When does a Dirac level dive? Critical couplings of the well 1/(1 + r + r²)

In the continuum in three dimensions (ħ = c = 1, unit mass), the radial Dirac equations are G′ + κG/r = (1 + E − V)F and F′ − κF/r = (1 − E + V)G. Here V = −ζf, with f = 1/(1 + r + r²). For κ = −1, 1 and −2, bound the ζ at which the lowest level reaches the lower continuum, E = −1. Errors are relative to that ζ.

Bounds are rounded outwards (lower ones down, upper ones up). Errors come from the printed numbers.

At E = −1, eliminating F leaves the form ∫[(G′ + κG/r)²/(ζf) + (2 − ζf)G²] dr, which is positive until the level dives. Completing the square with any y(r) gives ζ ≥ inf L, where L = (2 + y′ − 2κy/r)/((1 + y²)f). Setting the form to zero for a trial G, with averages in G², gives ζ ≤ (1 + √(1 + PK))/P, with P = ⟨f⟩ and K = ⟨(G′/G + κ/r)²/f⟩. From a simple start, and with coefficients from convex optimization, each step adds the term that does best and can be rounded and proved in interval arithmetic, with near ties going to the shorter formula. A few of the others, picked by rank, are compared with it, using unrounded and uncertified optima. The tables give L at a few radii, the lower bound's error, and the time to round and prove it. Errors are measured from the middle of a validated node count's interval.

Take κ = −1.
1. With y = 0.6, L = (2 + 1.2/r)/(1.36f) ≥ 5.65, tightest at r ≈ 0.48.
2. Adding e^(−0.5r) removes 97% of the error. That gain would be 99% as large with ln(1 + r) and 54% with r e^(−r). With y = 2.62 − 2.577e^(−0.5r), y′ + 2y/r = 5.24/r + 1.2885(r − 4)e^(−0.5r)/r and L ≥ 6.919, tightest at r ≈ 0.23 and 0.81.
3. Adding r/(4 + r²) removes 64% of the error. That gain would be 65% as large with r e^(−5r) and 5.6% with ln(1 + 20r). With y = 3.9 − 3.86e^(−0.5r) − 2.34r/(4 + r²), y′ + 2y/r = 7.8/r + 1.93(r − 4)e^(−0.5r)/r − 2.34(12 + r²)/(4 + r²)² and L ≥ 6.946, tightest at r ≈ 0.30 and 0.99.
4. Adding r/√(0.04 + r²) removes 86% of the error. That gain would be 86% as large with 1/(0.2 + r) and 59% with 1/(2 + r). With y = 3.97 − 3.9645e^(−0.5r) − 2.561r/(4 + r²) + 0.0371r/√(0.04 + r²), y′ + 2y/r = 7.94/r + 1.98225(r − 4)e^(−0.5r)/r − 2.561(12 + r²)/(4 + r²)² + 0.1855(3 + 50r²)/(1 + 25r²)^(3/2) and L ≥ 6.9593, tightest at r ≈ 0.28, 0.60 and 1.4.
A node count gives 6.96139 < ζ < 6.96140.
step | L(0.1) | L(0.28) | L(0.53) | L(0.94) | L(2) | error | time
1 | 11.43 | 6.28 | 5.68 | 6.80 | 13.38 | 19% | 20 ms
2 | 7.123 | 6.924 | 6.938 | 6.927 | 7.646 | 0.61% | 0.1 s
3 | 7.178 | 6.947 | 6.951 | 6.948 | 7.021 | 0.22% | 0.2 s
4 | 6.9601 | 6.9594 | 6.9595 | 6.9615 | 6.9945 | 0.030% | 0.4 s
G = r e^(−2.3r) has P ≈ 0.524941 and K = ⟨2.3²/f⟩ = 11.74, so ζ ≤ 7.004 (0.61%).

Take κ = 1.
1. With y = −0.6, L = (2 + 1.2/r)/(1.36f) ≥ 5.65, tightest at r ≈ 0.48.
2. Adding 1/√r removes 93% of the error. That gain would be 97% as large with 1/(0.2 + r). With y = 1.4 − 1.423/√r, y′ − 2y/r = −2.8/r + 3.5575/r^(3/2) and L ≥ 8.16, tightest at r ≈ 0.28 and 0.78.
3. Adding r e^(−r) removes 73% of the error. That gain would be 99.5% as large with r/(1 + r²). With y = 2.4 − 1.784/√r − 1.54r e^(−r), y′ − 2y/r = −4.8/r + 4.46/r^(3/2) + 1.54(1 + r)e^(−r) and L ≥ 8.293, tightest at r ≈ 0.20, 0.69 and 2.0.
A node count gives 8.3429 < ζ < 8.3430.
step | L(0.1) | L(0.27) | L(0.52) | L(0.92) | L(2) | error | time
1 | 11.43 | 6.36 | 5.67 | 6.72 | 13.38 | 32% | 10 ms
2 | 9.05 | 8.17 | 8.22 | 8.21 | 11.26 | 2.2% | 0.1 s
3 | 8.624 | 8.323 | 8.323 | 8.336 | 8.295 | 0.60% | 0.2 s
G = r² e^(−3.1r) has P ≈ 0.441548 and K = ⟨(3/r − 3.1)²/f⟩ = 14.21, so ζ ≤ 8.374 (0.37%). G = r^(7/2) e^(−9√r) has P ≈ 0.436146 and K = ⟨(4.5/r − 4.5/√r)²/f⟩ = 6259/455 ≈ 13.7560, so ζ ≤ 8.359 (0.19%).

Take κ = −2.
1. With y = 0.7, L = (2 + 2.8/r)/(1.49f) ≥ 8.7, tightest at r ≈ 0.62.
2. Adding e^(−0.5r) removes 97% of the error. That gain would be 99.7% as large with r/√(4 + r²). With y = 2.57 − 2.533e^(−0.5r), y′ + 4y/r = 10.28/r + 1.2665(r − 8)e^(−0.5r)/r and L ≥ 9.991, tightest at r ≈ 0.82.
3. Adding r/(4 + r²) removes 86% of the error. That gain would be 53% as large with r/√(1 + r²). With y = 3.8 − 3.764e^(−0.5r) − 2.2706r/(4 + r²), y′ + 4y/r = 15.2/r + 1.882(r − 8)e^(−0.5r)/r − 2.2706(20 + 3r²)/(4 + r²)² and L ≥ 10.03, tightest at r ≈ 0.39 and 1.1.
A node count gives 10.03637 < ζ < 10.03638.
step | L(0.2) | L(0.4) | L(0.65) | L(1) | L(2) | error | time
1 | 13.3 | 9.4 | 8.8 | 9.7 | 16.0 | 13% | 20 ms
2 | 10.022 | 10.013 | 10.002 | 10.012 | 10.912 | 0.45% | 0.2 s
3 | 10.0952 | 10.0301 | 10.0322 | 10.0302 | 10.1304 | 0.064% | 0.2 s
G = r² e^(−3.4r) has P ≈ 0.470991 and K = ⟨3.4²/f⟩ = 27.56, so ζ ≤ 10.062 (0.26%). G = r⁴ e^(−11√r) has P ≈ 0.486522 and K = ⟨(2/r − 5.5/√r)²/f⟩ = 166151/5712 ≈ 29.0881, so ζ ≤ 10.057 (0.21%).

The local and trial bounds alone prove that κ = −1 dives before κ = 1, and prove that κ = 1 dives before κ = −2.